Pair creation of bosons on a graph of five sites and seven bonds

The a are boson annihilation operators. Enclose the lowest eigenvalue E₀ of
  (a) H = 11a₁†a₁ + 9a₂†a₂ + 9a₃†a₃ + 9a₄†a₄ + 11a₅†a₅ − (2a₁a₂ + 2a₁a₃ + 2a₁a₄ + 2a₂a₅ − a₃a₄ + 2a₃a₅ + 2a₄a₅ + h.c.)
  (b) H = 9a₁†a₁ + 14a₂†a₂ + 9a₃†a₃ + 9a₄†a₄ + 14a₅†a₅ + (2a₁a₂ + 2a₁a₃ + 2a₁a₄ − 2a₂a₅ + 2a₃a₄ + 2a₃a₅ + 2a₄a₅ + h.c.)
  (c) H = 9a₁†a₁ + 5a₂†a₂ + 6a₃†a₃ + 6a₄†a₄ + 9a₅†a₅ + (2a₁a₂ + a₁a₃ + a₁a₄ + 2a₂a₅ + a₃a₄ + a₃a₅ + a₄a₅ + h.c.)

Bounds are rounded outwards (lower ones down, upper ones up). Percentages come from the rounded numbers as printed.

(a) Write |A|² for A†A, and share each pair term between the squares of its two sites:
  |10a₁ − a₂† − a₃† − a₄†|² = 3 + 100a₁†a₁ + a₂†a₂ + a₃†a₃ + a₄†a₄ − (10a₁a₂ + 10a₁a₃ + 10a₁a₄ − a₃†a₂ − a₄†a₂ − a₄†a₃ + h.c.)
  |−a₁† + 8a₂ − a₅†|² = 2 + a₁†a₁ + 64a₂†a₂ + a₅†a₅ − (8a₁a₂ − a₅†a₁ + 8a₂a₅ + h.c.)
  |−2a₁† + 16a₃ + a₄† − 2a₅†|² = 9 + 4a₁†a₁ + 256a₃†a₃ + a₄†a₄ + 4a₅†a₅ − (32a₁a₃ + 2a₄†a₁ − 4a₅†a₁ − 16a₃a₄ + 32a₃a₅ + 2a₅†a₄ + h.c.)
  |−2a₁† + a₃† + 16a₄ − 2a₅†|² = 9 + 4a₁†a₁ + a₃†a₃ + 256a₄†a₄ + 4a₅†a₅ − (2a₃†a₁ + 32a₁a₄ − 4a₅†a₁ − 16a₃a₄ + 2a₅†a₃ + 32a₄a₅ + h.c.)
  |−a₂† − a₃† − a₄† + 10a₅|² = 3 + a₂†a₂ + a₃†a₃ + a₄†a₄ + 100a₅†a₅ + (a₃†a₂ + a₄†a₂ − 10a₂a₅ + a₄†a₃ − 10a₃a₅ − 10a₄a₅ + h.c.)
Subtracting these from H with weights 1/10, 1/8, 1/32, 1/32, 1/10 leaves R, where
  160R = −226 + 100a₁†a₁ + 128a₂†a₂ + 123a₃†a₃ + 123a₄†a₄ + 100a₅†a₅ + (10a₃†a₁ + 10a₄†a₁ − 60a₅†a₁ − 32a₃†a₂ − 32a₄†a₂ − 32a₄†a₃ + 10a₅†a₃ + 10a₅†a₄ + h.c.).
Its quadratic part is diagonally dominant, hence nonnegative, so E₀ ≥ −1.4125.

For an upper bound, take (11 + a₁†a₂† + a₁†a₃† + a₁†a₄† + a₂†a₅† − a₃†a₄† + a₃†a₅† + a₄†a₅†)|0⟩. With amplitudes v₀ and vᵢⱼ, pair couplings g and frequencies ω, the energy is 2v₀Σ gᵢⱼvᵢⱼ + Σ (ωᵢ + ωⱼ)vᵢⱼ² over the squared norm. So ⟨H⟩ = [22·(−13) + 20 + 20 + 20 + 20 + 18 + 20 + 20]/128 = −37/32 ≤ −1.1562.

Hence −1.4125 ≤ E₀ ≤ −1.1562, a gap of 22% of the trial energy's depth below the vacuum (at 0). Numerically (uncertified) E₀ ≈ −1.3442, so the upper bound has 73% of the slack.

(b) Take
  |8a₁ + a₂† + a₃† + a₄†|² = 3 + 64a₁†a₁ + a₂†a₂ + a₃†a₃ + a₄†a₄ + (8a₁a₂ + 8a₁a₃ + 8a₁a₄ + a₃†a₂ + a₄†a₂ + a₄†a₃ + h.c.)
  |a₁† + 13a₂ − a₅†|² = 2 + a₁†a₁ + 169a₂†a₂ + a₅†a₅ + (13a₁a₂ − a₅†a₁ − 13a₂a₅ + h.c.)
  |a₁† + 8a₃ + a₄† + a₅†|² = 3 + a₁†a₁ + 64a₃†a₃ + a₄†a₄ + a₅†a₅ + (8a₁a₃ + a₄†a₁ + a₅†a₁ + 8a₃a₄ + 8a₃a₅ + a₅†a₄ + h.c.)
  |a₁† + a₃† + 8a₄ + a₅†|² = 3 + a₁†a₁ + a₃†a₃ + 64a₄†a₄ + a₅†a₅ + (a₃†a₁ + 8a₁a₄ + a₅†a₁ + 8a₃a₄ + a₅†a₃ + 8a₄a₅ + h.c.)
  |−a₂† + a₃† + a₄† + 13a₅|² = 3 + a₂†a₂ + a₃†a₃ + a₄†a₄ + 169a₅†a₅ − (a₃†a₂ + a₄†a₂ + 13a₂a₅ − a₄†a₃ − 13a₃a₅ − 13a₄a₅ + h.c.)
Subtracting these from H with weights 1/8, 1/13, 1/8, 1/8, 1/13 leaves R, where
  104R = −157 + 70a₁†a₁ + 83a₂†a₂ + 70a₃†a₃ + 70a₄†a₄ + 70a₅†a₅ − (13a₃†a₁ + 13a₄†a₁ + 18a₅†a₁ + 5a₃†a₂ + 5a₄†a₂ + 21a₄†a₃ + 13a₅†a₃ + 13a₅†a₄ + h.c.).
Its quadratic part is diagonally dominant, hence nonnegative, so E₀ ≥ −157/104 ≥ −1.5097.

For an upper bound, take (11 − a₁†a₂† − a₁†a₃† − a₁†a₄† + a₂†a₅† − a₃†a₄† − a₃†a₅† − a₄†a₅†)|0⟩. So ⟨H⟩ = [22·(−14) + 23 + 18 + 18 + 28 + 18 + 23 + 23]/128 = −157/128 ≤ −1.2265.

Hence −1.5097 ≤ E₀ ≤ −1.2265, a gap of 23% of the trial energy's depth below the vacuum (at 0). Numerically E₀ ≈ −1.3971, so the upper bound has 60% of the slack.

(c) Take
  |16a₁ + 3a₂† + a₃† + a₄†|² = 11 + 256a₁†a₁ + 9a₂†a₂ + a₃†a₃ + a₄†a₄ + (48a₁a₂ + 16a₁a₃ + 16a₁a₄ + 3a₃†a₂ + 3a₄†a₂ + a₄†a₃ + h.c.)
  |a₁† + 8a₂ + a₅†|² = 2 + a₁†a₁ + 64a₂†a₂ + a₅†a₅ + (8a₁a₂ + a₅†a₁ + 8a₂a₅ + h.c.)
  |a₁† + 10a₃ + a₄† + a₅†|² = 3 + a₁†a₁ + 100a₃†a₃ + a₄†a₄ + a₅†a₅ + (10a₁a₃ + a₄†a₁ + a₅†a₁ + 10a₃a₄ + 10a₃a₅ + a₅†a₄ + h.c.)
  |a₁† + a₃† + 10a₄ + a₅†|² = 3 + a₁†a₁ + a₃†a₃ + 100a₄†a₄ + a₅†a₅ + (a₃†a₁ + 10a₁a₄ + a₅†a₁ + 10a₃a₄ + a₅†a₃ + 10a₄a₅ + h.c.)
  |3a₂† + a₃† + a₄† + 16a₅|² = 11 + 9a₂†a₂ + a₃†a₃ + a₄†a₄ + 256a₅†a₅ + (3a₃†a₂ + 3a₄†a₂ + 48a₂a₅ + a₄†a₃ + 16a₃a₅ + 16a₄a₅ + h.c.)
Subtracting these from H with weights 1/32, 1/16, 1/20, 1/20, 1/32 leaves R, where
  80R = −89 + 67a₁†a₁ + 35a₂†a₂ + 71a₃†a₃ + 71a₄†a₄ + 67a₅†a₅ − (4a₃†a₁ + 4a₄†a₁ + 13a₅†a₁ + 15a₃†a₂ + 15a₄†a₂ + 5a₄†a₃ + 4a₅†a₃ + 4a₅†a₄ + h.c.).
Its quadratic part is diagonally dominant, hence nonnegative, so E₀ ≥ −1.1125.

For an upper bound, take (15 − 2a₁†a₂† − a₁†a₃† − a₁†a₄† − 2a₂†a₅† − a₃†a₄† − a₃†a₅† − a₄†a₅†)|0⟩. So ⟨H⟩ = [30·(−13) + 14·4 + 15 + 15 + 14·4 + 12 + 15 + 15]/238 = −103/119 ≤ −0.8655.

Hence −1.1125 ≤ E₀ ≤ −0.8655, a gap of 29% of the trial energy's depth below the vacuum (at 0). Numerically E₀ ≈ −0.9822, so the lower bound has 53% of the slack.